Two unequal rooms joined by two doors

The hard box 0 < x < 8, 0 < y < 3 has a thin hard wall at x = 6, open for 0 < y < 1 and 2 < y < 3. Bound the lowest levels of the continuum −∇².

Bounds, including those on the lowest level's shift, are rounded outwards (lower ones down, upper ones up). Gaps, percentages and the shift come from the printed numbers.

Without the wall, the first levels are 73π²/576 = 1.251 and 25π²/144 = 1.713. With the doors shut, the first is 5π²/36 = 1.3707784. At energy E, the mode sin qy with q = mπ/3 has κ = √(q² − E), and with unit value at the wall and zero at both ends, its slope drops there by D = κ(coth 6κ + coth 2κ).

Weinstein's method lowers the levels by relaxing ψ = 0 on the wall to the single condition ∫gψ dy = 0. Take g = 3 on (1, 1.25), 2 on (1.25, 1.75) and 3 on (1.75, 2), so that G = ∫g sin qy dy = [3 cos(q) − cos(5q/4) + cos(7q/4) − 3 cos(2q)]/q. At E = 1.36:

m | κ | D | G | G²/D ≤
1 | 0.513203i | −7.906 | 2.3705 | −0.7107
3 | 2.917 | 5.834 | −1.4597 | 0.3653
5 | 5.104 | 10.21 | 0.204 | 0.0041
7 | 7.237 | 14.47 | 0.6728 | 0.0313
9 | 9.352 | 18.70 | −0.7867 | 0.0331
11 | 11.46 | 22.92 | 0.305 | 0.0041
13 | 13.564 | 27.13 | 0.258 | 0.0025
15 | 15.665 | 31.33 | −0.472 | 0.0072
17 | 17.764 | 35.53 | 0.277 | 0.0022
19 | 19.863 | 39.73 | 0.054 | 0.0001

The modes that the table skips have G = 0. The later terms add at most 0.0048, for a total of at most −0.256. A negative total means that the constraint removes the one level below E, so λ₁ ≥ 1.36. From above, let ψ solve −∇²ψ = Eψ in each room. Across the doors it is piecewise linear, with 0 at the ends and 1 at 0.5 and 1 at 2.5. Its transform is F = [4 sin(q/2) − 2 sin(q) − 2 sin(2q) + 4 sin(5q/2)]/q². At E = 1.37:

m | κ | D | F | F²D ≤
1 | 0.52285494i | −116.85 | 0.4887 | −27.90
3 | 2.9154 | 5.831 | 0.811 | 3.84
5 | 5.103 | 10.21 | 0.272 | 0.76
7 | 7.236 | 14.47 | −0.139 | 0.28
9 | 9.352 | 18.70 | −0.090 | 0.16
11 | 11.46 | 22.92 | −0.004 | 0.01
13 | 13.563 | 27.13 | 0.003 | 0.01
15 | 15.664 | 31.33 | 0.032 | 0.04
17 | 17.764 | 35.53 | 0.0236 | 0.02
19 | 19.86 | 39.72 | −0.019 | 0.02

The modes that the table skips have F = 0. The later terms add at most 0.05, for a total of at most −22.71. This has the sign of ∫|∇ψ|² − Eψ², so λ₁ ≤ 1.37. With several functions of each kind the sums become matrices, whose negative eigenvalues count the levels. The first row below starts afresh, with a constant g on each piece of wall and a single hat function in each door, and later rows subdivide these, most finely near the wall's tips. Levels that the first row already fixes to within 0.05% are left out.

functions g, ψ | λ₁ | λ₂ | λ₃ | λ₅ | λ₁'s gap/shift | time
1, 2 | 1.3632 to 1.3667 | 2.159 to 2.176 | 3.28 to 3.41 | 4.54 to 4.65 | 54% | 70 ms
4, 4 | 1.3637 to 1.3653 | 2.161 to 2.170 | 3.300 to 3.357 | 4.630 to 4.639 | 25% | 70 ms
8, 10 | 1.36415 to 1.36455 | 2.163 to 2.166 | 3.316 to 3.331 | 4.633 to 4.636 | 6.2% | 0.1 s
18, 24 | 1.364319 to 1.364351 | 2.164 to 2.165 | 3.322 to 3.324 | 4.634 to 4.635 | 0.50% | 0.2 s

The shift of λ₁ from the shut room is 0.006427 to 0.006460, and the table divides by the first. That is 5.4% of what removing the wall would give, with 67% of it open.